Lower bounds from smaller clusters, for charges (+1, +3, −1, −2, −1) of masses (5, 3, 1.5, 1.5, 1)

Five point charges move in continuous three-dimensional space, with H = Σ pᵢ²/2mᵢ + Σᵢ<ⱼ qᵢqⱼ/rᵢⱼ and ħ = 1. Particles 1 to 5 have charges +1, +3, −1, −2, −1 and masses 5, 3, 1.5, 1.5, 1. E is the bottom of the spectrum, at zero total momentum. Labels such as 13 name groups of particles. Bound E by splitting H.

Bounds are rounded outwards (lower ones down, upper ones up). Gaps, and percentages of them, come from the printed numbers.

If H is split into pieces, E is at least the sum of their ground energies. An attraction −g/r with kinetic energy νk²/2, where the momentum k is conjugate to the separation, has the ground energy −g²/(2ν). An isolated pair has ν = 1/mᵢ + 1/mⱼ:
attracting pairs | g | ν | energy alone
13 | 1 | 13/15 | −15/26
14 | 2 | 13/15 | −30/13
15 | 1 | 1.2 | −5/12
23 | 3 | 1 | −4.5
24 | 6 | 1 | −18
25 | 3 | 4/3 | −3.375

Drop the repulsions (12, 34, 35, 45) and divide each particle's kinetic energy equally among its attractions. Rounded down, the pairs get ν₁₃ = ν₁₄ = 0.4; ν₁₅ = 17/30; ν₂₃ = ν₂₄ = 4/9; ν₂₅ = 11/18, so E ≥ −½[1/0.4 + 4/0.4 + 1/(17/30) + 9/(4/9) + 36/(4/9) + 9/(11/18)] ≥ −65.121. Better, particle 1 gives all to 14; 2 gives all to 24; 3 gives 0.25 to 13 and 0.75 to 23; 4 gives 0.15 to 14 and 0.85 to 24; 5 gives 0.25 to 15 and 0.75 to 25. Then ν₁₃ = 1/6; ν₁₄ = 0.3; ν₁₅ = 0.25; ν₂₃ = 0.5; ν₂₄ = 0.9; ν₂₅ = 0.75, and E ≥ −½[1/(1/6) + 4/0.3 + 1/0.25 + 9/0.5 + 36/0.9 + 9/0.75] ≥ −46.667.

At zero total momentum p₁ can be eliminated, and any combination Σcₙpₙ with cⱼ − cᵢ = 1 (and c₁ = 0) is conjugate to the separation of i and j. A semidefinite program picks
k₁₃ = 0.376p₂ + p₃ + 0.339p₄ + 0.301p₅, ν₁₃ = 0.282
k₁₄ = 0.717p₂ + 0.521p₃ + p₄ + 0.505p₅, ν₁₄ = 0.456
k₁₅ = 0.24p₂ + 0.199p₃ + 0.217p₄ + p₅, ν₁₅ = 0.348
k₂₃ = −0.258p₂ + 0.742p₃ − 0.152p₄ − 0.074p₅, ν₂₃ = 0.778
k₂₄ = −0.408p₂ − 0.12p₃ + 0.592p₄ − 0.11p₅, ν₂₄ = 0.947
k₂₅ = −0.167p₂ − 0.054p₃ − 0.1p₄ + 0.833p₅, ν₂₅ = 0.997
To three decimals, Σνk² is 0.532p₂² + 0.864p₃² + 0.865p₄² + 1.197p₅² + 0.399p₂·p₃ + 0.399p₂·p₄ + 0.398p₂·p₅ + 0.397p₃·p₄ + 0.398p₃·p₅ + 0.397p₄·p₅, and twice the kinetic energy is 0.533p₂² + 0.867p₃² + 0.867p₄² + 1.2p₅² + 0.4p₂·p₃ + 0.4p₂·p₄ + 0.4p₂·p₅ + 0.4p₃·p₄ + 0.4p₃·p₅ + 0.4p₄·p₅. Unrounded, the latter minus the former is positive semidefinite. So E ≥ −½[1/0.282 + 4/0.456 + 1/0.348 + 9/0.778 + 36/0.947 + 9/0.997] ≥ −36.901.

A triple can also keep part of a repulsion. Each takes a positive part of the kinetic form, which fixes its three ν (rounded here, with their shares of the isolated values; the rest of each is spent in triples that lack that pair). Its energy is at least inf (hφ)/φ for its Hamiltonian h and any φ > 0 (Barta). Here log φ is a polynomial of 255 terms in compactified distances, and Bernstein expansions verify the infimum. With optimized shares:
135: potential −0.44/r₁₃ − 0.51/r₁₅ + 0.54/r₃₅, with ν₁₃ = 0.2656 (31%), ν₁₅ = 0.3506 (29%), ν₃₅ = 0.0574 (3.4%). Its pair 15 alone would have −0.3709, and the triple is above −0.3741.
234: potential −2.1/r₂₃ − 2.04/r₂₄ + 2/r₃₄, with ν₂₃ = 0.4569 (46%), ν₂₄ = 0.3357 (34%), ν₃₄ = 0.3261 (24%). Its pair 24 alone would have −6.198, and the triple is above −6.2881.
235: potential −0.39/r₂₃ − 0.42/r₂₅ + 0.46/r₃₅, with ν₂₃ = 0.2010 (20%), ν₂₅ = 0.2332 (17%), ν₃₅ = 0.0488 (2.9%). Its pair 23 alone would have −0.3784, and the triple is above −0.3828.
245: potential −1.5/r₂₄ − 2.19/r₂₅ + 2/r₄₅, with ν₂₄ = 0.2489 (25%), ν₂₅ = 0.5819 (44%), ν₄₅ = 0.4406 (26%). Its pair 24 alone would have −4.520, and the triple is above −4.6221.
123: potential −0.56/r₁₃ − 0.51/r₂₃ + 0.63/r₁₂, with ν₁₃ = 0.3522 (41%), ν₂₃ = 0.2938 (29%), ν₁₂ = 0.0096 (1.8%). Its pair 13 alone would have −0.4452, and the triple is above −0.4546.
124: potential −2/r₁₄ − 2.46/r₂₄ + 2.04/r₁₂, with ν₁₄ = 0.4715 (54%), ν₂₄ = 0.4152 (42%), ν₁₂ = 0.0610 (11%). Its pair 24 alone would have −7.288, and the triple is above −7.3132.
125: potential −0.49/r₁₅ − 0.39/r₂₅ + 0.33/r₁₂, with ν₁₅ = 0.4811 (40%), ν₂₅ = 0.3983 (30%), ν₁₂ = 0.0072 (1.4%). Its pair 15 alone would have −0.2495, and the triple is above −0.3205.
No attraction goes to 134 or 145. So E ≥ −0.3741 − 6.2881 − 0.3828 − 4.6221 − 0.4546 − 7.3132 − 0.3205 ≥ −19.756.

From above, 300 correlated Gaussians give E ≤ −19.141, in ball arithmetic. Relative to that energy:
pieces | E ≥ | gap | seconds
pairs, equal shares | −65.121 | 240% | –
pairs, tuned shares | −46.667 | 144% | –
pairs, mixed momenta | −36.901 | 93% | 0.02
triples | −19.756 | 3.2% | 140
Thus −19.756 ≤ E ≤ −19.141, from the row for triples. Triples close 97% of the gap that pairs leave.

The rest is uncertified. The triples' own trial energies add up to −19.665, so up to about 15% of their gap comes from bounding them, and the rest from the splitting. With the repulsions dropped, the best triples would give about −36.0. In the Gaussian state the repulsion is 1.68 (12), 2.22 (34), 0.499 (35) and 1.30 (45), or 32% of the pairs' gap of 17.760. Each triple's mean in that state exceeds its bound. The last column is the loss, relative to |E|, of the best splitting without that triple and its copies.
triple | mean | excess, over all copies | loss without it
135 | −0.2644 | 0.1097 | 1.2%
234 | −6.1668 | 0.1213 | 20%
235 | −0.3016 | 0.0812 | 0.94%
245 | −4.5221 | 0.1000 | 14%
123 | −0.3931 | 0.0615 | 1.8%
124 | −7.2287 | 0.0845 | 20%
125 | −0.2644 | 0.0561 | 0.76%

The relaxations' optimal ⟨1/r⟩, beside the Gaussian state's:
pairs | coupling | pairs' optimum | triples' optimum | Gaussians
12 | +3 | dropped | 0.62 | 0.559
13 | −1 | 3.55 | 1.1 | 0.771
14 | −2 | 4.39 | 0.76 | 0.562
15 | −1 | 2.87 | 0.96 | 0.755
23 | −3 | 3.86 | 1.4 | 1.21
24 | −6 | 6.34 | 5.8 | 5.95
25 | −3 | 3.01 | 0.96 | 0.672
34 | +2 | dropped | 1.1 | 1.11
35 | +1 | dropped | 0.40 | 0.499
45 | +2 | dropped | 0.81 | 0.650